C–D stretches of chloromethanethiol, deuterated, with 4 quanta

In chloromethanethiol (SMILES SCCl), with the dihedral Cl–C–S–H near 70°, take 2 C–D bonds that share their C atom (with D in place of H), namely those of the CD₂ group, and no other motion. With Δrᵢ a bond's extension and Morse parameters a = (1.97, 1.95) Å⁻¹, let xᵢ = aᵢΔrᵢ ∈ ℝ, pᵢ = −i∂/∂xᵢ and yᵢ = 1 − exp(−xᵢ). Masses, angles and B3LYP/def2-SVP force constants, rounded, give in cm⁻¹

H = 37.9p₁² + 37.2p₂² − 3.57p₁p₂ + 35200y₁² + 35900y₂² + 250y₁y₂.

With eigenvalues E₀ ≤ E₁ ≤ … counted by multiplicity, enclose the cluster E₁₀ to E₁₄, in which the bonds share 4 quanta. All claims are about this model, not about experiment.

Bounds, including derived ones and the highest Ritz value, are rounded outwards (lower ones down, upper ones up), and the fraction paid for each cross term is rounded up. Percentages come from the printed numbers.

Uncoupled, the Morse levels are 2310.048(v + ½) − 37.9(v + ½)² for bond 1 and 2311.259(v + ½) − 37.2(v + ½)² for bond 2. In products of those states the cluster's diagonal energies are 10774.7 for |40⟩; 11005.5 for |31⟩; 11085.5 for |22⟩; 11014.9 for |13⟩; 10793.5 for |04⟩. Moving one quantum gives elements such as ⟨40|H|31⟩ = −89.2, ⟨31|H|22⟩ = −109.5, ⟨22|H|13⟩ = −109.6 and ⟨13|H|04⟩ = −89.3; for harmonic bonds 1 and 2 with a single quantum it would be −1.785·30.77 + 125/30.77 = −50.9, where 30.77 is the geometric mean of √(35200/37.9) and √(35900/37.2). The eigenvalues of this block are the usual local-mode estimate, and are not bounds.

To count levels, pay for each cross term out of its two squares (2|ab| ≤ a² + b²). That leaves 0.952 of the pᵢ² terms and 0.996 of the yᵢ² terms, so H is at least a sum of Morse oscillators with levels 2249.412(v + ½) − 36.0808(v + ½)² for bond 1 and 2250.592(v + ½) − 35.4144(v + ½)² for bond 2. It gives E₁₀ ≥ 10508.1, which is 225 too low. But it has just 15 states with at most 4 quanta, and the lowest of the others, |50⟩, proves E₁₅ ≥ 12396.7.

That is 1182 above the highest Ritz value in those 15 products, 11214.24, so Temple's inequality, with that Ritz vector's variance, gives E₁₄ ≥ 11194.20. For the other levels it would divide by spacings inside the cluster. Lehmann's method needs only the outer gap: if (H − λ)(H − 12396.7) is negative on a j-dimensional space, then E_(15−j) > λ. The table gives the distance between Lehmann's and Ritz's bounds before rounding (but with their floating-point margins), for three levels and for the widest in the cluster, which is also given relative to the cluster's spread of 475.

quanta in the basis | functions | E₀ | E₁₀ | E₁₄ | widest | widest/spread | time
≤ 4 | 15 | 7.8×10⁻⁵ | 10 | 20 | 20 | 4.2% | 20 ms
≤ 6 | 28 | 1.2×10⁻⁶ | 1.9 | 0.83 | 2.8 | 0.59% | 30 ms
≤ 8 | 45 | 3.1×10⁻⁷ | 0.022 | 0.024 | 0.029 | 0.0061% | 30 ms
≤ 10 | 66 | 3.6×10⁻⁷ | 0.00061 | 0.00062 | 0.00087 | 0.00018% | 40 ms

The best enclosures are 2291.20726 ≤ E₀ ≤ 2291.20727 and the following. The last column is the Ritz state's weight on products with all quanta in one bond, uncertified.

level | enclosure | block's eigenvalue | which is | weight
E₁₀ | [10733.2596, 10733.2603] | 10736.62 | too high | 0.81
E₁₁ | [10754.4091, 10754.4099] | 10757.86 | too high | 0.87
E₁₂ | [10918.4433, 10918.4443] | 10922.49 | too high | 0.20
E₁₃ | [11041.3412, 11041.3422] | 11045.22 | too high | 0.11
E₁₄ | [11208.4197, 11208.4204] | 11211.88 | too high | 0.02

The same calculation encloses the lower clusters. The lowest 2 levels of a cluster span [96.883, 96.884] with 1 quantum, [66.723, 66.724] with 2, [36.955, 36.956] with 3 and [21.148, 21.151] with 4. So for these C–D bonds the span provably shrinks from 1 to 4 quanta.

Gaps and ratios use the printed bounds unless stated. Intermediate decimals and uncertified values are each rounded from full precision.